Bound states of a waveguide link with two leads

· · · A · · ·
· · B C · D ·
· E F G H I →
← J K L M · ·
· · N · · · ·

A to N are unit squares. Each arrow continues its row or column to infinity. With hard walls, bound the eigenvalues λₙ of −∇² below the continuum.

Bounds are rounded outwards (lower ones down, upper ones up). Gaps and binding energies come from the printed numbers.

The leads are 1 wide, so the continuum's edge is π² = 9.869604. Cutting off the leads and separating these pieces, with Neumann conditions on all sides that aren't entirely wall, can only lower any level that lies below the edge:

piece | size | hard on | levels/π²
A | 1×1 | left, right, top | too high: 1 + (1/2)² = 5/4
BC | 2×1 | left, right | (1/2)² + 0 = 1/4; too high: 1 + 0 = 1
DI, EJ, HM | 1×2 | bottom, top | 0 + (1/2)² = 1/4; too high: 0 + 1 = 1
FGKL | 2×2 | no side | 0 + 0 = 0; 0 + (1/2)² = 1/4; (1/2)² + 0 = 1/4; (1/2)² + (1/2)² = 1/2; too high: 0 + 1 = 1
N | 1×1 | left, right, bottom | too high: 1 + (1/2)² = 5/4

With eight values below 1, at most eight levels lie there. Hard walls around EFGHJKLM (4×2, with 5/16, 1/2 and 13/16) prove at least three.

Cut each lead off. A hard wall at the cut raises the levels. A Robin wall with the coefficient κ = √(t − ε), where t is that lead's threshold, can only lower any level that lies below the energy ε. With ε at the edge, finite elements (Lehmann–Goerisch from below, Ritz from above) bracket the count:

lead kept, in widths | Robin levels ≥ | hard levels ≤ | count | time
0 | 2.132, 4.237, 5.255, 6.721, 7.466, 8.926, 9.878 | 2.165, 4.470, 5.318, 7.505, 9.057, 9.580, 10.45 | 6 | 0.4 s
1/2 | 2.150, 4.362, 5.287, 7.095, 8.056, 8.961, 9.919 | 2.153, 4.382, 5.294, 7.226, 8.532, 9.016, 10.26 | 6 | 0.5 s
3/2 | 2.151, 4.371, 5.290, 7.157, 8.237, 8.981, 9.907 | 2.152, 4.373, 5.291, 7.163, 8.274, 8.990, 10.08 | 6 | 0.6 s

Putting ε at each level gives the lower bounds below, and trial tails that decay at the rate κ give the upper ones. Binding is the edge minus the upper bound.

n | κ | lower | upper | binding/edge | gap/binding
1 | 2.777 | 2.15143 | 2.15145 | 78.2% | 0.00026%
2 | 2.344 | 4.37182 | 4.37189 | 55.7% | 0.0013%
3 | 2.139 | 5.29067 | 5.29072 | 46.4% | 0.0011%
4 | 1.645 | 7.15997 | 7.16015 | 27.5% | 0.0066%
5 | 1.27 | 8.25485 | 8.25535 | 16.4% | 0.031%
6 | 0.9399 | 8.98552 | 8.98581 | 8.95% | 0.033%

So exactly six levels lie below the edge. The maps give the trial probabilities in percent (uncertified), with the sign of ψ, or ± where both signs matter.

n = 1, with under 1% in the leads:
 ·  · <1  ·  ·
 ·  4  5  · <1
 4 26 25  3 <1
 3 16 12  2  ·
 · <1  ·  ·  ·

n = 2, with under 1% in the leads:
  ·   ·  <1   ·   ·
  ·  <1  +2   ·  <1
−11 −10 +15 +14  +1
−14 −15  +8  +9   ·
  ·  −1   ·   ·   ·

n = 3, with under 1% in the leads:
  ·   ·  +1   ·   ·
  · +19 +22   ·  <1
 −1 +11 ±10  −5  −1
 −3  −9 −10  −7   ·
  ·  −1   ·   ·   ·

n = 4, with 3% in the leads:
  ·   ·  <1   ·   ·
  ·  +1  +1   ·  +2
+11  ±5  ±5 +17 +14
+13 −11 −11  +5   ·
  ·  −1   ·   ·   ·

n = 5, with 13% in the leads:
  ·   ·  <1   ·   ·
  ·  <1  −1   · +10
 −4  +2  ±2  ±4 +45
 −7  +5  ±3  −3   ·
  ·  +1   ·   ·   ·

n = 6, with 2% in the leads:
  ·   ·  +5   ·   ·
  ·  ±4 +25   ·  <1
 −5 −24  ±2  <1  <1
 +7 +19  +1  <1   ·
  ·  +6   ·   ·   ·